Temple's bound with a proved gap for a 12-site piece of the triangular lattice in the Hubbard model

The sites, with one orbital each, lie on a triangular grid:

   1   2       3   4
 5       6   7       8
           9  10  11
            12

The 15 nearest-neighbour bonds are 1–2, 3–4, 6–7, 9–10–11, 1–5, 2–6, 3–7, 4–8, 6–9, 7–9, 7–10, 8–11, 9–12 and 10–12. The Hamiltonian is H = −t Σ hᵢⱼ + U Σ nᵢ↑nᵢ↓, where hᵢⱼ = Σσ (c†ᵢσ cⱼσ + h.c.) hops along a bond. Here t = 1 and U = 2, so energies are in units of t.

With three electrons and total spin 1/2, this finite lattice model has 572 multiplets, with energies E₀ ≤ E₁ ≤ …. We bound E₀ from both sides, using only products of the Hamiltonian with vectors.

Bounds are rounded outwards: lower ones (including Temple's ρ) down, and upper ones (the mean energies) up. Differences and percentages come from the printed numbers.

Temple's inequality says that a state with mean energy m and variance σ² gives E₀ ≥ m − σ²/(ρ − m), provided that m < ρ ≤ E₁. It follows from ⟨(H − E₀)(H − ρ)⟩ ≥ 0. A Ritz value for E₁ is an upper bound, so it can't serve as ρ. But the repulsion is positive, so no level Eⱼ falls as U grows, and at U = 0 all are known. The one-electron levels are −3.1532, −1.6853, −1.5231, −1.1601, −0.5520, −0.0798, 0.2944, 1.1186, 1.2680, 1.4513, 1.7830 and 2.2381. Listing their occupations from the lowest up, the free doublets begin:

level | occupations | energy
E₀ | 21 | −7.9917
E₁ | 201 | −7.8295
E₂ | 2001 | −7.4665
E₃ | 20001 | −6.8584
E₄ | 12 | −6.5238
E₅ | 200001 | −6.3862

The free E₁ gives ρ = −7.830, but at U = 2 the best trial state has m = −7.6494832, which is above it. So start from E₂ ≥ −7.467 and raise U in steps, with the start and the steps planned from the numerical low spectrum up to the final U. Eⱼ ≥ x means that at most j levels lie below x, so finding i of them in a window under x leaves at most j − i below the window, there and at all larger U. Residuals verify each value to 10⁻⁴ (<0.01 s in all, without the planning).

U | known | eigenvalues found below that | conclusion
2 | E₂ ≥ −7.467 | −7.4785 | E₁ ≥ −7.479

So ρ = −7.479 is valid at U = 2. The trial states are Lanczos vectors grown from the free ground doublet, which has Σ⟨nᵢ↑nᵢ↓⟩ = 0.0003 + 0.0029 + 0.0023 + 0.0010 + 0.00001 + 0.0275 + 0.0504 + 0.0012 + 0.0672 + 0.0507 + 0.0045 + 0.0090 ≈ 0.2170, and so m ≈ −7.9917 + 2×0.2170. The tridiagonal matrix begins with −7.56, 1.19, −1.92, −1.75, −1.57 on its diagonal and 0.82, 2.36, 2.65, 2.92 beside it. Lehmann's bound is Temple's for the vector of the same Krylov space that makes it highest. Widths are shares of the 0.0918 that m gains in all.

Lanczos steps | m ≥ E₀ | σ² | ρ − m | Temple | width | Lehmann | width
0 | −7.5577 | 0.679 | 0.0787 | −16.2 | 9414% | −16.2 | 9414%
1 | −7.634 | 0.0482 | 0.155 | −7.95 | 344% | −7.93 | 322%
2 | −7.644 | 0.0130 | 0.165 | −7.723 | 86% | −7.706 | 68%
3 | −7.647 | 0.00542 | 0.168 | −7.680 | 36% | −7.668 | 23%
4 | −7.6483 | 0.00268 | 0.1693 | −7.665 | 18% | −7.6571 | 9.6%
6 | −7.64916 | 0.000571 | 0.17016 | −7.6526 | 3.7% | −7.6509 | 1.9%
8 | −7.64939 | 0.000267 | 0.17039 | −7.6510 | 1.8% | −7.64996 | 0.62%
10 | −7.649469 | 0.000050 | 0.170469 | −7.64977 | 0.33% | −7.64962 | 0.16%
12 | −7.6494832 | 0.000015 | 0.1704832 | −7.649572 | 0.097% | −7.649521 | 0.041%

Taking E₀ ≈ −7.6494832, after one step the upper bound is off by 0.015 and Temple's by 0.30. The inequality allows the admixed states to sit at ρ, 0.170 above E₀, while their typical excitation energy σ²/(m − E₀) is 0.0482/0.015 ≈ 3.2. Temple's last bound is −7.649572, and Lehmann's best gives −7.649521 ≤ E₀ ≤ −7.6494832. This doublet is nondegenerate, with the next at least 0.1704832 higher.